Ground-state conditions on ⟨X⟩ for the transverse-field Ising ferromagnet on the pendant-spin quartz net, J = (−1, −1), h = 3.5

Spins 1/2 with Pauli matrices X, Y, Z sit on the infinite quartz net with one extra site hanging from every site. Its 3D cell has six sites (A1 to A3, B1 to B3), and A2(−1,−1,0) is A2 shifted by (−1,−1,0) cells. Each cell's nine bonds form two symmetry classes:
class 1, J₁ = −1: A1–A2, A1–A2(−1,−1,0), A1–A3(0,0,1), A1–A3(0,−1,1), A2–A3, A2–A3(1,0,0) (making a connected net)
class 2, J₂ = −1: A1–B1, A2–B2, A3–B3 (to the pendant sites, making dimers)
H = Σ J ZᵢZⱼ − h Σ Xᵢ counts each bond once, with h = 3.5. Bound x(A), the mean of ⟨X⟩ over the A sites, from both sides, for every periodic state that has the least energy per site, e.

Bounds and ranges are rounded outwards (lower ends down, upper ends up). Widths and percentages come from the printed numbers.

Let z₁, z₂ be the means of ⟨ZZ⟩ over each class and x(A), x(B) those of ⟨X⟩ over each letter's sites. Then e = −z₁ − 0.5 z₂ − 1.75 x(A) − 1.75 x(B). A ground state is stationary, ⟨[H, O]⟩ = 0 for any local O. It is also stable, ⟨P†[H, P]⟩ ≥ 0, as no local operator P can lower its energy (Bratteli–Kishimoto–Robinson). Both conditions are linear in the state, so they survive averaging over symmetries.

Call A1 site 0 and its neighbours A2, A3(0,0,1), A2(−1,−1,0), A3(0,−1,1), B1 sites 1 to 5. Then
  [H, Z₀]/2i = 3.5 Y₀
  [H, Y₀]/2i = −3.5 Z₀ + X₀Z₁ + X₀Z₂ + X₀Z₃ + X₀Z₄ + X₀Z₅
For P = aZ₀ + ibY₀, stability reads a²(3.5 x(A)) + 2ab(3.5) + b²(3.5 x(A) + 4z₁ + z₂) ≥ 0 for all real a and b. So x(A) > 0 and, since |⟨ZZ⟩| ≤ 1, the determinant gives 3.5 x(A)² + 5x(A) ≥ 3.5. That alone proves x(A) ≥ 0.514.
Stationarity of Y₀Z₁, with equivalent strings merged, is
  x(A) + 3.5 ⟨Y₀Y₁⟩ − 3.5 z₁ + ⟨X₀Z₁Z₂⟩ + ⟨X₀Z₁Z₃⟩ + ⟨X₀Z₁Z₄⟩ + ⟨X₀Z₁Z₅⟩ = 0.

Any state bounds e from above. These repeat a unit along the given cell vectors, perhaps with commuting or disjoint gates on top, so that interval arithmetic can evaluate them on the infinite lattice.
optimized unit | repeated by | e ≤
six unentangled spins | (1,0,0) (0,1,0) (0,0,1) | −3.5358
six spins with 9 commuting gates exp(−iθSᶻSᶻ), one a bond, in local axes | (1,0,0) (0,1,0) (0,0,1) | −3.6018
two 12-site clusters | (1,2,0) (1,0,1) (1,0,−1) | −3.5782
two 12-site clusters joined by four 4-site gates | (1,2,0) (1,0,1) (1,0,−1) | −3.5954

The matrix ⟨P†Q⟩ over any list of operators is positive semidefinite in every state. A ground state averaged over symmetries keeps its energy, so entries can be equated under translations and 12 point operations, and many vanish or coincide by spin symmetries and time reversal. Optimizing over the remaining entries, or moments, is a semidefinite program, whose dual certificate is verified in interval arithmetic. Lists are centred on A1 and B1, with 1 included, and reach is the sum of an operator's sites' distances from the centre, in bonds. This positivity uses X, Y, Z to reach 2 (66+18); H's own bond strings to reach 1 (5+1); other Pauli strings on bonds to reach 1 (40+8); products of spins two steps apart to reach 2 (234+36). Stability uses X, Y, Z to reach 1 (18+6); bond strings to reach 1 (45+9). The equations come from those short products O of two listed operators whose commutator needs no new moment. Each row minimizes and maximizes x(A), and also e where no trial energy is assumed.
row | constraints | moments | equations | x(A) | width, of the possible 2 | e | seconds for x(A)
1 | positivity, and e at most the unentangled state's | 1408 | 0 | 0.634 to 0.999 | 18% | ≥ −3.6218 | 4
2 | positivity, and e at most the best trial state's | 1408 | 0 | 0.788 to 0.974 | 9.3% | ≥ −3.6218 | 5
3 | positivity and stationarity, with no trial state | 1408 | 64 | −0.952 to 0.952 | 95% | −3.6216 to 3.6216 | 4
4 | row 3, and stability for P on one site | 1408 | 64 | 0.770 to 0.952 | 9.1% | −3.6216 to −3.5057 | 6
5 | row 3, and stability for sums of one-site operators | 1408 | 64 | 0.877 to 0.951 | 3.7% | −3.6216 to −3.6025 | 8
6 | row 5, with bond strings in those sums | 1408 | 64 | 0.894 to 0.951 | 2.9% | −3.6216 to −3.6056 | 18
7 | row 6 without stationarity | 1408 | 0 | 0.875 to 0.952 | 3.9% | −3.6217 to −3.6042 | 6
8 | row 6, and e at most the best trial state's | 1408 | 64 | 0.894 to 0.951 | 2.9% | ≥ −3.6216 | 14
9 | row 8 with longer lists | 2447 | 207 | 0.894 to 0.951* | 2.9% | ≥ −3.6216 | 57

A * marks a valid bound from a solve that stopped short. A row inherits any bound of a row whose constraints it includes, where that is tighter than its own solve gave. Row 9 takes H's own bond strings to reach 3 (21+5); three-spin products to reach 2 (270+0) for positivity and X, Y, Z to reach 2 (66+18) for stability. The trial energy alone (row 2) leaves a window of 0.186, stability and stationarity alone (row 6) leave 0.057, and together (row 8) they leave 0.057. With no wavefunction at all, the conditions prove e ≤ −3.6056, which beats every trial state here.

The rows' certificates aren't printed. Row 3 gives the best lower bound on e, and row 6 the best upper one. So −3.6216 ≤ e ≤ −3.6056, which is 0.0698 to 0.0858 below the unentangled state's −3.5358. Quantum Monte Carlo on 1296 sites at temperature 1/10 gives an uncertified −3.6118 ± 0.0007.
The result is 0.894 ≤ x(A) ≤ 0.951, from row 6. The unentangled state has 0.817, which is ruled out, and the best trial state has 0.957, which is ruled out. Row 8 also bounds other symmetry-averaged means:
mean | proved range
z₁ | 0.139 to 0.247
z₂ | 0.146 to 0.159
x(B) | 0.986 to 0.989
ZZ on A1–A3 (2 steps apart) | 0.000 to 0.173
ZZ on A1–B2 (2 steps apart) | 0.029 to 0.061
ZZ on A1–A2(−1,0,0) (3 steps apart) | −0.060 to 0.201

At other fields, row 6 needs no trial state to give:
h | x(A) | e | width of e's range, relative to its lower end
0.5 | 0.103 to 0.541 | −1.5720 to −0.8201 | 48%
1.5 | 0.344 to 0.819 | −2.0312 to −1.7048 | 16%
2.5 | 0.621 to 0.912 | −2.7361 to −2.6401 | 3.5%
4.5 | 0.960 to 0.970 | −4.5876 to −4.5835 | 0.089%
5.5 | 0.976 to 0.980 | −5.5701 to −5.5684 | 0.031%
7.5 | 0.988 to 0.989 | −7.5506 to −7.5501 | 0.0066%